The hyperfine ground state of a trapped electron with 44 nuclei

A spin 1/2, S₁, has H = Σ A S₁·I (model values, MHz) with 8 × ¹⁹F (I = 1/2, A = 20), 12 × ³⁹K (I = 3/2, A = 15) and 24 × ³⁵Cl (I = 3/2, A = 10). Bound the lowest energy E₀.

Bounds are rounded outwards (lower ones down, upper ones up), term by term in the sums for δ. Errors come from the printed bounds.

E₀ is at least the sum of the minima of H's parts, and for spins a ≤ b a dot product lies between −a(b+1) and ab. Nucleus by nucleus, E₀ ≥ −8×20×(1/2)×(1/2 + 1) − 12×15×(1/2)×(3/2 + 1) − 24×10×(1/2)×(3/2 + 1) = −645.

Call the groups' total spins S₂ to S₄. A star of bonds has no sign problem, so by Perron–Frobenius the ground state has each at its largest size, K = 8×1/2 = 4 for S₂, 12×3/2 = 18 for S₃ and 24×3/2 = 36 for S₄. Lieb–Mattis gives its total spin, S = |4 + 18 + 36 − 1/2| = 115/2. The collinear state gives E₀ ≤ −(1/2)×(20×4 + 15×18 + 10×36) = −355, and group by group E₀ ≥ −20×(1/2)×(4 + 1) − 15×(1/2)×(18 + 1) − 10×(1/2)×(36 + 1) = −377.5.

Slice the couplings into nested layers, each with one coupling to a sum of spins S(…):
  5 S₁·S₂ ≥ −5×(1/2)×(4 + 1) = −12.5
  5 S₁·S(2,3) ≥ −5×(1/2)×(22 + 1) = −57.5
  10 S₁·S(2,3,4) ≥ −10×(1/2)×(58 + 1) = −295
So E₀ ≥ −365.

For spin 1/2 and A > 0 the ground state has every group up and the central spin down, mixed with single flip-flops. Its energy is −ΣAK/2 − δ, where the secular equation reads δ = Σ A²K/(2ΣAK + 2δ − A). Here 2ΣAK = 1420 and A²K = 20²×4 = 1600, 15²×18 = 4050, 10²×36 = 3600. The right side falls with δ, so upper and lower bounds alternate, starting from half the largest A:
  δ ≤ 10 gives δ ≥ 1600/1420 + 4050/1425 + 3600/1430 ≥ 1.126 + 2.842 + 2.517 = 6.485
  δ ≥ 6.485 gives δ ≤ 1600/1412.97 + 4050/1417.97 + 3600/1422.97 ≤ 1.133 + 2.857 + 2.53 = 6.52
So E₀ ≥ −(1420/4 + 6.52) = −361.52, and E₀ ≤ −361.485.

From above, couple spins of sizes a and b to c (a ⊗ b → c), step by step. In a coupled state Sᵢ acts as gᵢS(X) (projection theorem), with g = 1 at first. Joining X to Y adds the energy G times the product S(X)·S(Y), where G = Σ A gᵢgⱼ over the bonds between them:
  Align S(2,3,4) to 58: g = 2/29 for spin 4, 9/29 for spin 18 and 18/29 for spin 36.
  S₁ with S(2,3,4), 1/2 ⊗ 58 → 115/2: product (3363.75 − 0.75 − 3422)/2 = −29.5, G = 20×(2/29) + 15×(9/29) + 10×(18/29) = 355/29, energy −20945/58.
So E₀ ≤ −20945/58, with S = 115/2.

Diagonalizing 4 states certifies −361.5182 ≤ E₀ ≤ −361.5181 MHz. Measured from the upper end, and relative to the 6.5181 that it gains below the collinear state, the errors are 4349% for nuclei, 245% for groups, 53% for layers, 0.029% for δ's lower bound on E₀ and 6.1% for the coupled state. At total Sᶻ = 115/2, ⟨Sᶻ⟩ ≈ −0.491 for S₁, 3.998 for S₂, 17.996 for S₃ and 35.996 for S₄, which add up to it apart from rounding.